Free energy of the attractive lattice gas on the stacked triangular lattice with two types of bond

The infinite stacked triangular lattice has a site at each integer (x,y,z). Sites that differ by (1,0,0) or (0,1,0) share a bond of type 1, and those that differ by (0,0,1) or (1,−1,0) share a bond of type 2. Each site holds n = 0 or 1 particles. The Boltzmann weight has a factor (5/4)^(nᵢnⱼ) for each bond of type 1, (3/2)^(nᵢnⱼ) for each bond of type 2 and (1/3)^nᵢ for each site. Z sums these weights on a box of N sites with free boundaries. Bound p = lim (ln Z)/N, which is −βf per site.

Bounds are rounded outwards (lower ones down, upper ones up). Gaps and percentages come from the printed numbers.

Give the states 0, 1 independent probabilities (2/5, 3/5) on every site. By Gibbs–Bogoliubov, p is at least any state's entropy plus its mean log weight, here 0.6730 + (18/25) ln(5/4) + (18/25) ln(3/2) + (3/5) ln(1/3), so p ≥ 0.4664.

Order the sites by z, then y, then x, and write the weight as a product of one factor W per site, which depends on that site and on a few earlier ones, its shield. Summing over the last site turns its W into a number R(shield), and so on backwards, so each site multiplies Z by between min R and max R. Moving a positive factor from some sites in one W to their translates in another leaves p unchanged, and can make R more even. Site 0 is the origin, and its shield is the first k of 1, 2, … = (−1,0,0), (1,−1,0), (0,−1,0), (0,0,−1), (−1,1,−1), (0,1,−1), (2,−1,0), (1,0,−1), (−1,2,−1), (−2,2,−1), (1,1,−1), (−2,1,−1), (0,2,−1), (−2,0,0).

With nothing moved, only the sites that interact with site 0 matter.
W = (5/4)^(n₀n₁ + n₀n₃) · (3/2)^(n₀n₂ + n₀n₄) · (1/3)^n₀, so R(0000) = 1 + 1/3 = 4/3, R(0001) = R(0100) = 3/2, R(0010) = R(1000) = 17/12, R(0101) = 7/4, R(0111) = R(1101) = 31/16, R(1010) = 73/48, R(1011) = R(1110) = 57/32, R(1111) = 1 + 75/64 = 139/64, and otherwise R = 13/8.
Hence 4/3 ≤ e^p ≤ 139/64, and 0.287 ≤ p ≤ 0.776.

At k = 4, move factors from 1 to 0; 2 to 0; 3 to 0 and 4 to 0.
W = (5/4)^(2n₀ + n₀n₁ + n₀n₃ − n₂ − n₄) · (3/2)^(n₀n₂ + n₀n₄) · (1/3)^n₀ · (17/15)^(2n₀ − n₁ − n₃), so R(0000) = 1.669, R(0001) = R(0100) = 1.603, R(0010) = R(1000) = 1.620, R(0101) = 1.603, R(0111) = R(1101) = 1.627, R(1010) = 1.592, R(1011) = R(1110) = 1.599, R(1111) = 0.498 + 1.172 = 1.670, and otherwise R = 1.591.
Hence, rounding outwards, 1.591 ≤ e^p ≤ 1.671, and 0.464 ≤ p ≤ 0.514.

Next, arbitrary moved factors are optimized for each side separately, the lower one by a local search. The upper bound is then the Markov entropy decomposition, which replaces the entropy per site by that of a site given its shield. Gaps are relative to Δ = p − 0.4581, the gain over uniformly random states, which is 0.0217 at the midpoint of the best bounds.
k | shield states | p ≥ | p ≤ | gap/Δ | time
4 | 16 | 0.468 | 0.503 | 161% | 0.2 s
5 | 32 | 0.470 | 0.494 | 111% | 0.2 s
6 | 64 | 0.472 | 0.489 | 78% | 0.2 s
7 | 128 | 0.474 | 0.488 | 65% | 0.2 s
8 | 256 | 0.4778 | 0.4822 | 20% | 0.3 s
10 | 1,024 | 0.4784 | 0.4815 | 14% | 0.8 s
12 | 4,096 | 0.4788 | 0.4810 | 10% | 6 s
14 | 16,384 | 0.4790 | 0.4806 | 7.4% | 49 s

Adding (1,0,−1) at k = 8 divides the gap by 3.2, while adding (2,−1,0) at k = 7 removes 18% of it. The Bethe approximation, 0.4789, lies 0.46% of Δ below the best lower bound. At k = 8, the upper bound is 0.776 with nothing moved, 0.5127 with one-site factors, 0.4827 with pairs, 0.4823 with triples and 0.4822 with four-site factors, as with all factors.

The local distribution that attains the k = 14 upper bound has, uncertified, ⟨nᵢnⱼ⟩ = 0.368 on type 1, ⟨nᵢnⱼ⟩ = 0.376 on type 2 and ⟨nᵢ⟩ = 0.590, against 0.360, 0.360 and 0.600 in the product state. With the weight (1/3)^(nᵢ) changed to w^(nᵢ), w = 10/33 gives p ≤ 0.4269 and w = 11/30 gives p ≤ 0.5392. As p is convex in ln w, with slope ⟨nᵢ⟩, chords to p ≥ 0.4790 prove 0.546 ≤ ⟨nᵢ⟩ ≤ 0.632, averaged over sites.